Order of two Bloch levels at M in a hexagonal lattice with space group P6₃22

A particle in the infinite continuum has H = −∇² + V, with

V = 0.4 C₁ − 0.3 C₂ + 0.5 C₃
C₁ = [sin x − sin y − sin(x − y)] sin z
C₂ = cos(2x − y) + cos(x − 2y) + cos(x + y)
C₃ = [sin(2x − y) − sin(x − 2y) − sin(x + y)] cos z

The coordinates are the phases bᵢ·r of the cell's reciprocal basis, so ∇² = ∂x² + ∂x∂y + ∂y² + 1.5∂z², with energies in units of ħ²b₁²/2m. Reciprocal vectors G = (h, j, l) have integer entries, and |G|² = h² + hj + j² + 1.5l².

At Bloch vector k = (1/2, 0, 0), sector A is even under (x, y, z) → (−x, −x + y, −z) and (−x, −y, z + π). Sector B is odd under (−x, −x + y, −z) and (−x, −y, z + π). Bound their lowest levels, E_A and E_B, and Δ = E_B − E_A.

Bounds are rounded outwards (lower ones down, upper ones up), and each term in a sum's upper bound is rounded up. Percentages, and bounds on Δ for this V, come from the printed numbers.

Term by term V ≥ −(0.4×3 + 0.3×3 + 0.5×3) = −3.6, and subdividing the cell proves V ≥ v = −1.94.

Sector A has symmetrized waves of kinetic energy 0.25, 0.75, 1.75, …, of which ten are needed.

function | kinetic energy t | mean square
f₁ = cos(x/2) | 0.25 | 1/2
f₂ = cos(3x/2 − y) + cos(x/2 + y) | 1.75 | 1
f₃ = sin(x/2) sin z | 1.75 | 1/4
f₄ = sin(3x/2 − y) sin z + sin(x/2 + y) sin z | 3.25 | 1/2
f₅ = sin(3x/2 − y) cos z − sin(x/2 + y) cos z | 3.25 | 1/2
f₆ = cos(3x/2 − 2y) + cos(x/2 − 2y) | 3.25 | 1
f₇ = sin(3x/2) sin z | 3.75 | 1/4
f₈ = cos(5x/2 − y) + cos(3x/2 + y) | 4.75 | 1
f₉ = sin(3x/2 − 2y) cos z + sin(x/2 − 2y) cos z | 4.75 | 1/2
f₁₀ = sin(5x/2 − y) cos z − sin(3x/2 + y) cos z | 6.25 | 1/2

C₁f₁ = (1/2) f₃ − (1/2) f₄ + (1/2) f₇
C₂f₁ = (1/2) f₂ + (1/2) f₆ + (1/2) f₈
C₃f₁ = (1/2) f₅ − (1/2) f₉ + (1/2) f₁₀
Vf₁ = −0.15 f₂ + 0.2 f₃ − 0.2 f₄ + 0.25 f₅ − 0.15 f₆ + 0.2 f₇ − 0.15 f₈ − 0.25 f₉ + 0.25 f₁₀

So f₁ has energy θ = 0.25, and squared couplings (after normalization) w₂ = 0.15²×2 = 0.045, w₃ = 0.2²/2 = 0.02, w₄ = 0.2² = 0.04, w₅ = 0.25² = 0.0625, w₆ = 0.15²×2 = 0.045, w₇ = 0.2²/2 = 0.02, w₈ = 0.15²×2 = 0.045, w₉ = 0.25² = 0.0625 and w₁₀ = 0.25² = 0.0625. W = V − v is nonnegative with mean 1.94 in f₁, so Cauchy–Schwarz gives W ≥ |Wf₁⟩⟨Wf₁|/⟨f₁, Wf₁⟩ (Aronszajn). This rank-one term lifts the lowest level of −∇² + v from −1.69 to at least E, for any E between that and the next level, −1.19, at which Σ w/(t + v − E) ≤ 1.94²/(E + 1.69) − 1.94. At E = −1.2 the left side is 0.065/1.01 + 0.1475/2.51 + 0.02/3.01 + 0.1075/4.01 + 0.0625/5.51 ≤ 0.065 + 0.059 + 0.007 + 0.027 + 0.012 = 0.170 and the right is at least 5.74, so E_A ≥ −1.2. V averages −0.15 in f₂, so f₁ + u f₂ has energy (0.25 − 0.6 u + 3.2 u²)/(1 + 2 u²), and u = 0.11 gives E_A ≤ 0.22.

Sector B starts at t = 0.25, 1.75, 1.75, …, of which eleven are needed.

function | t | mean square
g₁ = sin(x/2) | 0.25 | 1/2
g₂ = sin(3x/2 − y) + sin(x/2 + y) | 1.75 | 1
g₃ = cos(x/2) sin z | 1.75 | 1/4
g₄ = cos(x/2 − y) sin z | 2.25 | 1/4
g₅ = cos(3x/2 − y) cos z − cos(x/2 + y) cos z | 3.25 | 1/2
g₆ = cos(3x/2 − y) sin z + cos(x/2 + y) sin z | 3.25 | 1/2
g₇ = sin(3x/2 − 2y) − sin(x/2 − 2y) | 3.25 | 1
g₈ = cos(3x/2) sin z | 3.75 | 1/4
g₉ = sin(5x/2 − y) + sin(3x/2 + y) | 4.75 | 1
g₁₀ = cos(3x/2 − 2y) cos z − cos(x/2 − 2y) cos z | 4.75 | 1/2
g₁₁ = cos(5x/2 − y) cos z − cos(3x/2 + y) cos z | 6.25 | 1/2

C₁g₁ = (1/2) g₃ − g₄ + (1/2) g₆ − (1/2) g₈
C₂g₁ = −(1/2) g₂ + (1/2) g₇ + (1/2) g₉
C₃g₁ = (1/2) g₅ + (1/2) g₁₀ − (1/2) g₁₁
Vg₁ = 0.15 g₂ + 0.2 g₃ − 0.4 g₄ + 0.25 g₅ + 0.2 g₆ − 0.15 g₇ − 0.2 g₈ − 0.15 g₉ + 0.25 g₁₀ − 0.25 g₁₁

Here θ = 0.25, and w₂ = 0.15²×2 = 0.045, w₃ = 0.2²/2 = 0.02, w₄ = 0.4²/2 = 0.08, w₅ = 0.25² = 0.0625, w₆ = 0.2² = 0.04, w₇ = 0.15²×2 = 0.045, w₈ = 0.2²/2 = 0.02, w₉ = 0.15²×2 = 0.045, w₁₀ = 0.25² = 0.0625 and w₁₁ = 0.25² = 0.0625. Now W has mean 1.94, and E = −0.32 lies between −1.69 and −0.19. The sum is 0.065/0.13 + 0.08/0.63 + 0.1475/1.63 + 0.02/2.13 + 0.1075/3.13 + 0.0625/4.63 ≤ 0.500 + 0.127 + 0.091 + 0.010 + 0.035 + 0.014 = 0.777, against 1.94²/1.37 − 1.94 ≥ 0.807, so E_B ≥ −0.32. V averages −0.15 in g₄, so g₁ + u g₄ has energy (0.25 − 0.4 u + 1.05 u²)/(1 + 0.5 u²), and u = 0.21 gives E_B ≤ 0.21.

So far −0.54 ≤ Δ ≤ 1.41, which leaves the order open. Now let P project on a sector's n functions of least kinetic energy, listed above or not. Ritz's upper bound ignores the rest. Schur's lower bound keeps the couplings to them, but lowers V to −1.94 among them. Aronszajn's lowers W = V + 1.94 ≥ 0 to WP(PWP)⁻¹PW, and also bounds the second level, which Temple's inequality needs.

sector | n | Ritz (upper) | Schur | Aronszajn | Temple | (upper − best lower)/splitting | time
A | 1 | 0.25 | −1.20 | −1.20 | no bound | 2754% | 5 ms
A | 4 | 0.20 | −0.05 | 0.00 | no bound | 380% | 4 ms
A | 9 | 0.142 | 0.079 | 0.082 | −0.632 | 114% | 4 ms
A | 22 | 0.1062 | 0.1037 | 0.1038 | 0.0509 | 4.6% | 8 ms
A | 49 | 0.10436 | 0.10424 | 0.10424 | 0.09968 | 0.23% | 11 ms
A | 112 | 0.10425974 | 0.10425940 | 0.10425940 | 0.10423395 | 0.00065% | 35 ms
B | 1 | 0.25 | −0.38 | −0.32 | no bound | 1083% | 5 ms
B | 3 | 0.20 | −0.17 | −0.12 | −3.84 | 608% | 5 ms
B | 8 | 0.098 | 0.019 | 0.025 | −0.086 | 139% | 5 ms
B | 20 | 0.0542 | 0.0509 | 0.0511 | 0.0372 | 5.9% | 7 ms
B | 46 | 0.05175 | 0.05158 | 0.05158 | 0.05024 | 0.32% | 14 ms
B | 103 | 0.05160425 | 0.05160364 | 0.05160364 | 0.05159387 | 0.0012% | 32 ms

Hence −0.05265610 ≤ Δ ≤ −0.05265515, and B is lower. The table's percentages take the splitting as 0.052655625. Among all the levels at this k (uncertified), E_A is band 2 and E_B is band 1.

First-order perturbation theory gives Δ = 0, missing the splitting. Second order gives 0.25 − 0.065/1.5 − 0.1475/3 − 0.02/3.5 − 0.1075/4.5 − 0.0625/6 ≈ 0.1175 for A, which is provably too high, by about 25% of |Δ|. For B it gives 0.25 − 0.065/1.5 − 0.08/2 − 0.1475/3 − 0.02/3.5 − 0.1075/4.5 − 0.0625/6 ≈ 0.0775, which is provably too high, by about 49% of |Δ|.

By Hellmann–Feynman, ⟨C⟩ is a level's slope in that term's amplitude. Every term has mean 0 in f₁ and g₁. The means in the converged states are uncertified, and the last column is proved.

term | mean in state A | in state B | Δ without the term
C₁ | −0.33 | −0.53 | [−0.000001, 0.000001]
C₂ | 0.47 | 0.52 | [−0.0345, −0.0344]
C₃ | −0.11 | −0.10 | [−0.0543, −0.0542]